H in a magnetic field of 1 and in a tube of radius 5, m = −1: a lower bound from the local energy, built term by term

An electron moves at distance r from a charge 1 fixed at the origin, and at distance ρ from the z axis. A magnetic field of strength 1 is parallel to z. In the symmetric gauge, and with spin left out, it adds 1²/8 times the squared distance from the axis, and 1/2 times the angular momentum about it. A hard wall confines it to ρ ≤ 5. E is the lowest level with angular momentum −1 about the z axis. In atomic units
  H = −∇²/2 + V, with V = −1/r − 1/2 + ρ²/8.
A large variational calculation gives E ≈ 0.043572 (computed). The task is to prove a lower bound without a basis set.

The configurations are 0 ≤ ρ ≤ r with ρ ≤ 5. The lowest state is unique and has no nodes beyond those that its symmetry forces, so it is χ times a function of r and ρ, where χ = x − iy. As ∇²χ = 0, ∇²(χf) = χΔf, where Δf = ∇²f + 2∇χ·∇f/χ. Then
  |∇r|² = 1, |∇ρ|² = 1, ∇r·∇ρ = ρ/r, Δr = 4/r, Δρ = 3/ρ.

The local energy of φ = χ exp(−S) is
  W = Hφ/φ = V + ΔS/2 − |∇S|²/2.
For any state ψ of this form, integration by parts gives ⟨ψ|H − W|ψ⟩ = ∫|∇ψ − ψ∇φ/φ|²/2 ≥ 0, so E ≥ inf W (Barta's inequality). Here S must be finite inside the region. It may have cusps, but no kink across a surface, which would add a delta function to W. W is concave in the coefficients of S, so optimizing them is a convex problem with one constraint for each configuration, and only a few constraints are active. Adding a multiple of f to S changes W at the rate Δf/2 − ∇S·∇f. It can raise the best bound by at most its coefficient times the sum of these rates, weighted by the active constraints' Lagrange multipliers. Limits are for ε → 0⁺. Where W diverges, the constraint is that its leading coefficient is not negative, and the rates are those of that coefficient. The rates use the printed coefficients. Multipliers and optimized values are only computed. The multipliers add up to 1, apart from those where W diverges, and negligible ones are left out. “Proved” means that W ≥ the bound, with its denominators cleared, was verified rigorously for all configurations by Bernstein subdivision. Proved bounds are rounded down, and the gaps and their percentages come from the bounds and E as printed.

Start with S = αr + β ln(25 − ρ²), for which
  W = (2α − 1)/r − α²/2 − 1/2 + ρ²/8 − 4β/(25 − ρ²) + 2αβρ²/(r(25 − ρ²)) − 2(β² + β)ρ²/(25 − ρ²)².
With β = −0.99 and α = 0.5, E ≥ −0.47 is proved, which leaves a gap of 0.51 to the computed E.
At the optimum, the active constraints are:
  (1) r = 1/ε, ρ = 0 (far away, along the axis): W → −α²/2 − 4β/25 − 1/2, multiplier 0.75
  (2) r = 1, ρ = 0 (along the axis): W = −α²/2 + 2α − 4β/25 − 3/2, multiplier 0.25
  (3) r = 5, ρ = 5 − ε (at the wall, perpendicular to the axis): ε²W → −β²/2 − β/2, multiplier 0.32
Constraint (2) lies on ρ = 0, where
  W = (2α − 1)/r − α²/2 − 4β/25 − 1/2.

Each new term comes from a scan of simple ones, with constants sized from the variational wave function. Every candidate in turn is added, with all the coefficients roughly optimized, and one is picked by how much of the gap it closes, with a penalty for a long Δf. The other candidates shown are sampled afterwards, favouring those that gain, but leaving out any that beat it or nearly tie. Pairs of the candidates shown are tried too, though some may be skipped. A pair is kept only if it looks clearly better than those tried that include the term picked and have no tiny coefficient. The search also tries dropping a term that it added earlier, or changing any constant in it. These tries are reported only when they are adopted.

Round 1. About 55 candidates are tried for a term γf, including these:
  f = rρ²/(0.5 + r), Δf = 8r/(0.5 + r) + 8ρ²/(r(0.5 + r)) − 10ρ²/(0.5 + r)² + 2rρ²/(0.5 + r)³.
  f = ρ²/(5 + ρ), Δf = 8/(5 + ρ) − 7ρ/(5 + ρ)² + 2ρ²/(5 + ρ)³.
  f = ρ², Δf = 8.
  f = ρ⁴/(5 + r)², Δf = 24ρ²/(5 + r)² − 24ρ⁴/(r(5 + r)³) + 6ρ⁴/(5 + r)⁴.
With all the coefficients optimized again:
  f | rates at (1), (2), (3) | weighted sum | best γ | bound
  rρ²/(0.5 + r) | 4, 2.7, 0 | 3.7 | 0.18 | 0.01
  ρ²/(5 + ρ) | 0.8, 0.8, 0 | 0.8 | 0.77 | −0.06
  ρ² | 4, 4, 0 | 4 | 0.14 | −0.03
  ρ⁴/(5 + r)² | 0, 0, 0 | 0 | no gain (meaning under about 1% of what is left to gain)
Keep rρ²/(0.5 + r), so that S = αr + β ln(25 − ρ²) + γrρ²/(0.5 + r).
With γ = 0.18, β = −0.2 and α = 0.58, E ≥ 0.003 is proved, which leaves a gap of 0.041.
At the optimum, the active constraints are:
  (1) r = 1.83, ρ = 1.83 (perpendicular to the axis): multiplier 0.937
  (2) r = 0.9, ρ = 0 (along the axis): W = −α²/2 + 20α/9 − 4β/25 + 18γ/7 − 29/18, multiplier 0.06
  (3) r = 4.6, ρ = 4.6 (perpendicular to the axis): multiplier 0.003
Constraint (1) lies on r = ρ, where
  W = (2α − 1)/ρ − 1/2 + ρ²/8 + 8γρ/(0.5 + ρ) − 5γρ²/(0.5 + ρ)² + γρ³/(0.5 + ρ)³ − 4β/(25 − ρ²) − 2βρ²/(25 − ρ²)² − (α + 3γρ²/(0.5 + ρ) − γρ³/(0.5 + ρ)² − 2βρ/(25 − ρ²))²/2.

Round 2. About 55 candidates are tried for a term δf, including these:
  f = r/(1 + ρ²), Δf = 4(1 − 2r² + ρ²)/(r(1 + ρ²)³). It makes ε²W → −δ²/8 at r = 1/ε + 1, ρ = 1, so δ = 0.
  f = ρ³/(2 + r)², Δf = 15ρ/(2 + r)² − 20ρ³/(r(2 + r)³) + 6ρ³/(2 + r)⁴.
  f = ρ⁴/(0.5 + r)², Δf = 24ρ²/(0.5 + r)² − 24ρ⁴/(r(0.5 + r)³) + 6ρ⁴/(0.5 + r)⁴.
  f = ρ³/r, Δf = 15ρ/r − 8ρ³/r³.
  f = ρ³/(0.5 + r), Δf = 15ρ/(0.5 + r) − 10ρ³/(r(0.5 + r)²) + 2ρ³/(0.5 + r)³.
  f = ρ⁴/(0.5 + r)³, Δf = 24ρ²/(0.5 + r)³ − 36ρ⁴/(r(0.5 + r)⁴) + 12ρ⁴/(0.5 + r)⁵.
With all the coefficients optimized again:
  f | rates at (1), (2), (3) | weighted sum | best δ | bound
  ρ³/(2 + r)² | −0.13, 0, −1.8 | −0.13 | −0.23 | 0.024
  ρ⁴/(0.5 + r)² | −0.52, 0, −19 | −0.54 | −0.025 | 0.014
  ρ³/r | −0.84, 0, −21 | −0.85 | −0.029 | 0.020
  ρ³/(0.5 + r) | −0.49, 0, −19 | −0.52 | −0.044 | 0.019
  ρ⁴/(0.5 + r)³ | −0.53, 0, −2.4 | −0.50 | −0.048 | 0.020
Keep ρ³/(2 + r)², so that S = αr + β ln(25 − ρ²) + γrρ²/(0.5 + r) + δρ³/(2 + r)².
With δ = −0.22, γ = 0.232, β = −0.04 and α = 0.565, E ≥ 0.0235 is proved, which leaves a gap of 0.020.
At the optimum, the active constraints are:
  (1) r = 1.58, ρ = 1.23 (at 51° to the axis): multiplier 0.6791
  (2) r = 2.6, ρ = 2.6 (perpendicular to the axis): multiplier 0.32
  (3) r = 4.5, ρ = 4.5 (perpendicular to the axis): multiplier 0.0009

Round 3. About 50 candidates are tried for a term ηf, including these:
  f = r³, Δf = 18r. It makes ε⁴W → −9η²/2 at r = 1/ε, ρ = 0, so η = 0.
  f = rρ², Δf = 8r + 8ρ²/r. It makes ε²W → −2η² at r = 1/ε + 1, ρ = 1, so η = 0.
  f = ρ²/(r(0.5 + r)), Δf = 8/(r(0.5 + r)) − 6ρ²/(r³(0.5 + r)) − 6ρ²/(r²(0.5 + r)²) + 2ρ²/(r(0.5 + r)³).
  f = r²/(5 + r), Δf = 10/(5 + r) − 8r/(5 + r)² + 2r²/(5 + r)³.
  f = r²/(5 + r²), Δf = 10(25 + r²)/(5 + r²)³.
  f = ln(5 + r), Δf = 4/(r(5 + r)) − 1/(5 + r)².
With all the coefficients optimized again:
  f | rates at (1), (2), (3) | weighted sum | best η | bound
  ρ²/(r(0.5 + r)) | 0.18, −0.18, −0.088 | 0.065 | 0.014 | 0.0240
  r²/(5 + r) | 0.24, −0.38, −1.4 | 0.040 | 0.17 | 0.0269
  r²/(5 + r²) | 0.072, −0.19, −0.16 | −0.012 | −0.43 | 0.0277
  ln(5 + r) | 0.044, −0.11, −0.22 | −0.0055 | −1.3 | 0.0281
Keep ln(5 + r), so that S = αr + β ln(25 − ρ²) + γrρ²/(0.5 + r) + δρ³/(2 + r)² + η ln(5 + r).
With η = −1.3, δ = −0.2, γ = 0.215, β = −0.07 and α = 0.798, E ≥ 0.0276 is proved, which leaves a gap of 0.016.
At the optimum, the active constraints are:
  (1) r = 2.12, ρ = 1.81 (at 59° to the axis): multiplier 0.925
  (2) r = 0.48, ρ = 0.16 (at 19° to the axis): multiplier 0.06
  (3) r = 4.5, ρ = 4.5 (perpendicular to the axis): multiplier 0.01
  (4) r = 1/ε, ρ = 0 (far away, along the axis): W → −α²/2 − 4β/25 + 4γ − 1/2, multiplier 0.005

Round 4. About 50 candidates are tried for a term ζf, including these:
  f = rρ². It makes ε²W → −2ζ² at r = 1/ε + 1, ρ = 1, so ζ = 0.
  f = ln(3 + ρ²), Δf = 8/(3 + ρ²) − 4ρ²/(3 + ρ²)².
  f = r², Δf = 10. It makes ε²W → −2ζ² at r = 1/ε, ρ = 0, so ζ = 0.
  f = ln(0.5 + r), Δf = 4/(r(0.5 + r)) − 1/(0.5 + r)².
  f = ρ⁴/(0.5 + r)³.
  f = r³. It makes ε⁴W → −9ζ²/2 at r = 1/ε, ρ = 0, so ζ = 0.
With all the coefficients optimized again:
  f | rates at (1), (2), (3), (4) | weighted sum | best ζ | bound
  ln(3 + ρ²) | −0.18, 1.3, −0.86, 1.3 | −0.091 | −0.014 | 0.0289
  ln(0.5 + r) | −0.15, 3.1, −0.42, 0 | 0.043 | 0.054 | 0.0293
  ρ⁴/(0.5 + r)³ | 0.077, 0.30, −2.2, 0 | 0.067 | 0.090 | 0.0324
Keep ρ⁴/(0.5 + r)³, so that S = αr + β ln(25 − ρ²) + γrρ²/(0.5 + r) + δρ³/(2 + r)² + η ln(5 + r) + ζρ⁴/(0.5 + r)³.
With ζ = 0.09, η = −1.3, δ = −0.546, γ = 0.246, β = −0.005 and α = 0.796, E ≥ 0.032 is proved, which leaves a gap of 0.012.

In all, S = 0.796r − 0.005 ln(25 − ρ²) + 0.246rρ²/(0.5 + r) − 0.546ρ³/(2 + r)² − 1.3 ln(5 + r) + 0.09ρ⁴/(0.5 + r)³
gives E ≥ 0.032. The gap is 2.3% of the first one. Optimized, all the terms give 0.0324, and leaving out one that was added earlier would give:
  without rρ²/(0.5 + r): −0.47
  without ρ³/(2 + r)²: 0.0248
  without ln(5 + r): 0.0265